Three-index conditions on a few orbitals: trifluoroethylene (C₂HF₃), (10e, 9o)

The model geometry is planar Cs, with these bond lengths in Å: C1–F1 1.33; C1–C2 1.32; C2–F2 1.32; C2–F3 1.32; C1–H 1.08. Angles: F1–C1–C2 122°, F2–C2–C1 127°, F3–C2–C1 122°, H–C1–C2 123°. Dihedral: F1–C1–C2–F2 0°. H is the Coulomb Hamiltonian of 10 electrons in the 9 natural orbitals of a ¹A′ CASSCF/cc-pVDZ solution, with 15 inner orbitals (13 a′, 2 a″) kept full. This finite model is defined by its integrals in double precision, and its lower bounds say nothing about the continuum.

Orbitals (Cs labels; main atomic weights):
1 (a″): F2 2pπ
2 (a′): σ(C1–C2, C1–H); C1 2s 33%, C2 2s 19%, C2 2p 17%
3 (a′): σ(C1–H); C1 2p 40%, H 1s 27%, F2 2p 12%
4 (a′): σ(C2–F2); F2 2p 56%, C2 2p 25%
5 (a″): π(C1–C2); C1 2p 52%, C2 2p 43%
6 (a″): π*(C1–C2); C2 2p 47%, C1 2p 44%
7 (a′): σ*(C1–C2, C2–F2); C2 2s 37%, F2 2p 18%, C2 2p 17%
8 (a′): σ*(C1–H); H 1s 42%, C1 2s 27%
9 (a′): σ*(C1–C2); C 2p 60%, H 1s 9%

The determinant Φ with occupations |222220000⟩ lies at −374.5918 hartree. E is H's lowest singlet eigenvalue, in millihartree (mEh) from there, and −E will be called the correlation energy. On which orbitals must T1 and T2′ be imposed to mend the DQG lower bound?

Energy bounds are rounded outwards (lower ones down, upper ones up). The gaps and percentages that follow come from the printed numbers.

⟨H⟩ is linear in the one- and two-electron density matrices (the moments), so its minimum under conditions that every state obeys is a lower bound, here certified in interval arithmetic. The minimizing moments are called the optimum. With annihilators a, occupations n = a†a and their total N, ⟨B†B⟩ ≥ 0 for any linear combination B of monomials aa (D), a†a† (Q) or a†a (G). For aaa (T1) or a†aa (T2), the three-electron terms cancel in ⟨B†B + BB†⟩ ≥ 0. T2′ is ⟨B†B + CC†⟩ ≥ 0, where C is of type a†aa and B adds single annihilators to it. The moments are spin-invariant, and obey the sum rules ⟨X(N − 10)⟩ = ⟨XS_z⟩ = 0 for X = 1 or a†a.

Full CI (2,688 ¹A′ functions) gives a state Ψ with the leading weights |222220000⟩ 0.934, |222202000⟩ 0.027, |222020200⟩ 0.0041, |212211100⟩ 0.0031, |220220020⟩ 0.0023, |122121100⟩ 0.0023 and occupations 1.996, 1.984, 1.980, 1.975, 1.930, 0.073, 0.028, 0.019, 0.015. Ψ proves E ≤ −111.671 and is numerically exact, so a lower bound's gap to that is its own slack. DQG gives E ≥ −122.45 in 1.0 s, a gap of 10.779 mEh, or 9.7% of the correlation energy.

Restricted to k orbitals, T1 and T2′ are matrices with one row for each operator, or k(2k² − k + 1) spin-adapted rows. The DQG optimum, with (uncertified) occupations 1.994, 1.981, 1.977, 1.974, 1.921, 0.083, 0.030, 0.022, 0.018, violates them by over 10⁻⁵ on 0 of the 36 pairs, 7 of the 84 triples and 60 of the 126 quadruples of orbitals. An eigenvalue is the least value of a condition's mean square over B with coefficients of norm 1. Each line below adds the conditions on one of the most violated sets to DQG, or on all sets of a size at once, as separate matrices.
orbitals | rows | lowest eigenvalue | E ≥ | DQG gap closed
{7,8,9} | 48 | −0.00099 | −122.44 | 0.1%
{6,7,8} | 48 | −0.00031 | −122.44 | 0.1%
{2,8,9} | 48 | −0.00024 | −122.45 | 0%
{2,3,4,6} | 116 | −0.0016 | −122.40 | 0.5%
{4,5,6,9} | 116 | −0.0013 | −122.44 | 0.1%
{4,7,8,9} | 116 | −0.0013 | −122.39 | 0.6%
{2,7,8,9} | 116 | −0.0013 | −122.43 | 0.2%
all pairs | 504 | – | −122.45 | 0%
all triples | 4032 | – | −122.44 | 0.1%

Now grow the best of those quadruples, 4 [σ(C2–F2)], 7 [σ*(C1–C2, C2–F2)], 8 [σ*(C1–H)] and 9 [σ*(C1–C2)], by adding each time the orbital that exposes the lowest eigenvalue. The DQG optimum violates T1 on the set. Take B₁ = a₉↑a₈↑a₄↑ and B₂ = a₉↑a₇↑a₄↑ (braces are anticommutators).
rounded mean of | Ψ | DQG
{B₁†, B₁} = n₄↑n₈↑n₉↑ + (1−n₄↑)(1−n₈↑)(1−n₉↑) = 1 − n₄↑ − n₈↑ − n₉↑ + n₄↑n₈↑ + n₄↑n₉↑ + n₈↑n₉↑ | 0.007567 | 0.005466
{B₂†, B₂} = n₄↑n₇↑n₉↑ + (1−n₄↑)(1−n₇↑)(1−n₉↑) | 0.001877 | 0.000780
{B₁†, B₂} = [n₄↑n₉↑ − (1−n₄↑)(1−n₉↑)]a†₈↑a₇↑ = −(1 − n₄↑ − n₉↑)a†₈↑a₇↑ | −0.002499 | −0.002108
In the last column the cross term's size exceeds the Cauchy–Schwarz limit √(0.005466×0.000780) = 0.002065. For B = 2B₁ + 5B₂, ⟨B†B + BB†⟩ = 4×0.005466 + 25×0.000780 − 20×0.002108 = −0.000796, against 0.027213 in Ψ.
The DQG optimum violates T2′ on the set. Take B₁ = a†₇↓a₈↑a₄↑, B₂ = a†₇↓a₉↑a₄↑, B₃ = a†₈↓a₇↑a₄↑ and B₄ = a†₇↓a₇↑a₄↑.
rounded mean of | Ψ | DQG
{B₁†, B₁} = n₄↑(1−n₇↓)n₈↑ + (1−n₄↑)n₇↓(1−n₈↑) = n₇↓ − n₄↑n₇↓ + n₄↑n₈↑ − n₇↓n₈↑ | 0.01288 | 0.01029
{B₂†, B₂} = n₄↑(1−n₇↓)n₉↑ + (1−n₄↑)n₇↓(1−n₉↑) | 0.00956 | 0.00839
{B₃†, B₃} = n₄↑n₇↑(1−n₈↓) + (1−n₄↑)(1−n₇↑)n₈↓ | 0.00639 | 0.00558
{B₄†, B₄} = n₄↑n₇↑(1−n₇↓) + (1−n₄↑)(1−n₇↑)n₇↓ | 0.00554 | 0.00401
{B₁†, B₂} = [n₄↑(1−n₇↓) − (1−n₄↑)n₇↓]a†₈↑a₉↑ = (n₄↑ − n₇↓)a†₈↑a₉↑ | 0.00191 | 0.00123
{B₁†, B₃} = −[n₄↑ + (1−n₄↑)]a†₈↑a†₈↓a₇↓a₇↑ = −a†₈↑a†₈↓a₇↓a₇↑ | −0.00153 | −0.00200
{B₁†, B₄} = [n₄↑(1−n₇↓) − (1−n₄↑)n₇↓]a†₈↑a₇↑ = (n₄↑ − n₇↓)a†₈↑a₇↑ | −0.00413 | −0.00389
{B₂†, B₃} = [n₄↑ + (1−n₄↑)]a†₈↓a†₉↑a₇↓a₇↑ = a†₈↓a†₉↑a₇↓a₇↑ | 0.00088 | 0.00126
{B₂†, B₄} = [n₄↑(1−n₇↓) − (1−n₄↑)n₇↓]a†₉↑a₇↑ = (n₄↑ − n₇↓)a†₉↑a₇↑ | 0.00408 | 0.00386
{B₃†, B₄} = −[n₄↑n₇↑ − (1−n₄↑)(1−n₇↑)]a†₇↓a₈↓ = (1 − n₄↑ − n₇↑)a†₇↓a₈↓ | 0.00021 | −0.00032
For B = 2B₁ − 2B₂ + B₃ + 4B₄, the last column gives ⟨B†B + BB†⟩ = 4×0.01029 + 4×0.00839 + 0.00558 + 16×0.00401 − 8×0.00123 − 4×0.00200 − 16×0.00389 − 4×0.00126 − 16×0.00386 − 8×0.00032 = −0.00498, against 0.03019 in Ψ. With 116 rows on {4,7,8,9} (0.9 s), E ≥ −122.39: 0.6% of the DQG gap is closed.

Adding orbital 1, 2, 3, 5 or 6 would expose an eigenvalue of −0.00026, −0.0019, −0.0023, −0.0011 or −0.00090, so 3 [σ(C1–H)] is next. The previous optimum violates T1 on the enlarged set. Take B₁ = a₉↑a₇↑a₃↑, B₂ = a₉↑a₈↑a₃↑ and B₃ = a₈↑a₇↑a₄↑.
rounded mean of | Ψ | optimum
{B₁†, B₁} = n₃↑n₇↑n₉↑ + (1−n₃↑)(1−n₇↑)(1−n₉↑) = 1 − n₃↑ − n₇↑ − n₉↑ + n₃↑n₇↑ + n₃↑n₉↑ + n₇↑n₉↑ | 0.00512 | 0.00462
{B₂†, B₂} = n₃↑n₈↑n₉↑ + (1−n₃↑)(1−n₈↑)(1−n₉↑) | 0.00311 | 0.00330
{B₃†, B₃} = n₄↑n₇↑n₈↑ + (1−n₄↑)(1−n₇↑)(1−n₈↑) | 0.00310 | 0.00277
{B₁†, B₂} = [n₃↑n₉↑ − (1−n₃↑)(1−n₉↑)]a†₇↑a₈↑ = −(1 − n₃↑ − n₉↑)a†₇↑a₈↑ | 0.00030 | 0.00035
{B₁†, B₃} = [n₇↑ + (1−n₇↑)]a†₃↑a†₉↑a₈↑a₄↑ = a†₃↑a†₉↑a₈↑a₄↑ | 0.00179 | 0.00193
{B₂†, B₃} = −[n₈↑ + (1−n₈↑)]a†₃↑a†₉↑a₇↑a₄↑ = −a†₃↑a†₉↑a₇↑a₄↑ | −0.00222 | −0.00256
For B = 2B₁ − 3B₂ − 4B₃, the last column gives ⟨B†B + BB†⟩ = 4×0.00462 + 9×0.00330 + 16×0.00277 − 12×0.00035 − 16×0.00193 − 24×0.00256 = −0.00402, against 0.01255 in Ψ. With 230 rows on {3,4,7,8,9} (1.3 s), E ≥ −121.92: 4.9% of the DQG gap is closed.

Adding orbital 1, 2, 5 or 6 would expose an eigenvalue of −0.00069, −0.0034, −0.0016 or −0.00098, so 2 [σ(C1–C2, C1–H)] is next. The previous optimum violates T1 on the enlarged set. Take B₁ = a₉↑a₇↑a₂↑, B₂ = a₉↑a₈↑a₃↑ and B₃ = a₉↑a₇↑a₄↑.
rounded mean of | Ψ | optimum
{B₁†, B₁} = n₂↑n₇↑n₉↑ + (1−n₂↑)(1−n₇↑)(1−n₉↑) = 1 − n₂↑ − n₇↑ − n₉↑ + n₂↑n₇↑ + n₂↑n₉↑ + n₇↑n₉↑ | 0.0036 | 0.0035
{B₂†, B₂} = n₃↑n₈↑n₉↑ + (1−n₃↑)(1−n₈↑)(1−n₉↑) | 0.0031 | 0.0035
{B₃†, B₃} = n₄↑n₇↑n₉↑ + (1−n₄↑)(1−n₇↑)(1−n₉↑) | 0.0019 | 0.0014
{B₁†, B₂} = [n₉↑ + (1−n₉↑)]a†₂↑a†₇↑a₈↑a₃↑ = a†₂↑a†₇↑a₈↑a₃↑ | 0.0001 | 0.0008
{B₁†, B₃} = [n₇↑n₉↑ − (1−n₇↑)(1−n₉↑)]a†₂↑a₄↑ = −(1 − n₇↑ − n₉↑)a†₂↑a₄↑ | 0.0008 | 0.0016
{B₂†, B₃} = [n₉↑ + (1−n₉↑)]a†₃↑a†₈↑a₇↑a₄↑ = a†₃↑a†₈↑a₇↑a₄↑ | −0.0018 | −0.0020
For B = B₁ − B₂ − 2B₃, the last column gives ⟨B†B + BB†⟩ = 0.0035 + 0.0035 + 4×0.0014 − 2×0.0008 − 4×0.0016 − 4×0.0020 = −0.0034, against 0.0037 in Ψ. With 402 rows on {2,3,4,7,8,9} (2.5 s), E ≥ −119.32: 29% of the DQG gap is closed.

Adding orbital 1, 5 or 6 would expose an eigenvalue of −0.0012, −0.0024 or −0.0020, so 5 [π(C1–C2)] is next. With 644 rows on {2,3,4,5,7,8,9} (3.4 s), E ≥ −118.18: 40% of the DQG gap is closed.

Adding orbital 1 or 6 would expose an eigenvalue of −0.0012 or −0.0055, so 6 [π*(C1–C2)] is next. The previous optimum violates T1 on the enlarged set. Take B₁ = a₉↑a₇↑a₂↑, B₂ = a₈↑a₇↑a₄↑, B₃ = a₉↑a₇↑a₄↑ and B₄ = a₉↑a₆↑a₅↑, with {B₂†, B₄} = 0.
rounded mean of | Ψ | optimum
{B₁†, B₁} = n₂↑n₇↑n₉↑ + (1−n₂↑)(1−n₇↑)(1−n₉↑) = 1 − n₂↑ − n₇↑ − n₉↑ + n₂↑n₇↑ + n₂↑n₉↑ + n₇↑n₉↑ | 0.00359 | 0.00415
{B₂†, B₂} = n₄↑n₇↑n₈↑ + (1−n₄↑)(1−n₇↑)(1−n₈↑) | 0.00310 | 0.00283
{B₃†, B₃} = n₄↑n₇↑n₉↑ + (1−n₄↑)(1−n₇↑)(1−n₉↑) | 0.00188 | 0.00178
{B₄†, B₄} = n₅↑n₆↑n₉↑ + (1−n₅↑)(1−n₆↑)(1−n₉↑) | 0.00171 | 0.00074
{B₁†, B₂} = [n₇↑ + (1−n₇↑)]a†₂↑a†₉↑a₈↑a₄↑ = a†₂↑a†₉↑a₈↑a₄↑ | −0.00153 | −0.00171
{B₁†, B₃} = [n₇↑n₉↑ − (1−n₇↑)(1−n₉↑)]a†₂↑a₄↑ = −(1 − n₇↑ − n₉↑)a†₂↑a₄↑ | 0.00082 | 0.00112
{B₁†, B₄} = [n₉↑ + (1−n₉↑)]a†₂↑a†₇↑a₆↑a₅↑ = a†₂↑a†₇↑a₆↑a₅↑ | 0.00092 | 0.00069
{B₂†, B₃} = [n₄↑n₇↑ − (1−n₄↑)(1−n₇↑)]a†₈↑a₉↑ = −(1 − n₄↑ − n₇↑)a†₈↑a₉↑ | 0.00104 | 0.00105
{B₃†, B₄} = [n₉↑ + (1−n₉↑)]a†₄↑a†₇↑a₆↑a₅↑ = a†₄↑a†₇↑a₆↑a₅↑ | −0.00001 | −0.00029
For B = 2B₁ + 2B₂ − 3B₃ − 3B₄, the last column gives ⟨B†B + BB†⟩ = 4×0.00415 + 4×0.00283 + 9×0.00178 + 9×0.00074 − 8×0.00171 − 12×0.00112 − 12×0.00069 − 12×0.00105 − 18×0.00029 = −0.00262, against 0.01329 in Ψ.
The previous optimum violates T2′ on the enlarged set. Take B₁ = a†₈↓a₆↓a₆↑, B₂ = a†₆↓a₇↓a₆↑, B₃ = a†₂↓a₆↑a₅↓ and B₄ = a†₃↑a₆↑a₅↑, with {B₁†, B₂} = 0.
rounded mean of | Ψ | optimum
{B₁†, B₁} = n₆↑n₆↓(1−n₈↓) + (1−n₆↑)(1−n₆↓)n₈↓ = n₈↓ + n₆↑n₆↓ − n₆↑n₈↓ − n₆↓n₈↓ | 0.03551 | 0.03545
{B₂†, B₂} = n₆↑(1−n₆↓)n₇↓ + (1−n₆↑)n₆↓(1−n₇↓) | 0.01031 | 0.00808
{B₃†, B₃} = (1−n₂↓)n₅↓n₆↑ + n₂↓(1−n₅↓)(1−n₆↑) | 0.00795 | 0.00787
{B₄†, B₄} = (1−n₃↑)n₅↑n₆↑ + n₃↑(1−n₅↑)(1−n₆↑) | 0.00274 | 0.00142
{B₁†, B₃} = −[n₆↑ + (1−n₆↑)]a†₂↓a†₆↓a₈↓a₅↓ = −a†₂↓a†₆↓a₈↓a₅↓ | 0.00590 | 0.00654
{B₁†, B₄} = −[n₆↑ + (1−n₆↑)]a†₃↑a†₆↓a₈↓a₅↑ = −a†₃↑a†₆↓a₈↓a₅↑ | −0.00356 | −0.00541
{B₂†, B₃} = −[n₆↑ + (1−n₆↑)]a†₂↓a†₇↓a₆↓a₅↓ = −a†₂↓a†₇↓a₆↓a₅↓ | −0.00092 | −0.00069
{B₂†, B₄} = −[n₆↑ + (1−n₆↑)]a†₃↑a†₇↓a₆↓a₅↑ = −a†₃↑a†₇↓a₆↓a₅↑ | −0.00070 | −0.00130
{B₃†, B₄} = −[n₆↑ + (1−n₆↑)]a†₃↑a†₅↓a₅↑a₂↓ = −a†₃↑a†₅↓a₅↑a₂↓ | 0.00070 | 0.00092
For B = 2B₁ + B₂ − 3B₃ + 10B₄, the last column gives ⟨B†B + BB†⟩ = 4×0.03545 + 0.00808 + 9×0.00787 + 100×0.00142 − 12×0.00654 − 40×0.00541 + 6×0.00069 − 20×0.00130 − 60×0.00092 = −0.00923, against 0.23422 in Ψ. With 968 rows on {2,3,4,5,6,7,8,9} (5.8 s), E ≥ −114.17: 77% of the DQG gap is closed.

Orbital 1 [F2 2pπ] comes last. With 1,386 rows on {1,2,3,4,5,6,7,8,9} (12 s), E ≥ −111.975: 97% of the DQG gap is closed, and 0.304 mEh (0.27% of the correlation energy) is left.

Leaving one orbital out loses part of the full gain, from DQG to T1 and T2′ on all orbitals:
orbital | occupation in Ψ | E ≥ | share of the full gain lost
1 [F2 2pπ] | 1.996 | −114.17 | 21%
2 [σ(C1–C2, C1–H)] | 1.984 | −118.09 | 58%
3 [σ(C1–H)] | 1.980 | −118.74 | 65%
4 [σ(C2–F2)] | 1.975 | −118.34 | 61%
5 [π(C1–C2)] | 1.930 | −117.34 | 51%
6 [π*(C1–C2)] | 0.073 | −117.34 | 51%
7 [σ*(C1–C2, C2–F2)] | 0.028 | −118.78 | 65%
8 [σ*(C1–H)] | 0.019 | −118.07 | 58%
9 [σ*(C1–C2)] | 0.015 | −118.10 | 58%

So 8 of the 9 orbitals, with 70% of the rows, bring 79% of what all 9 gain.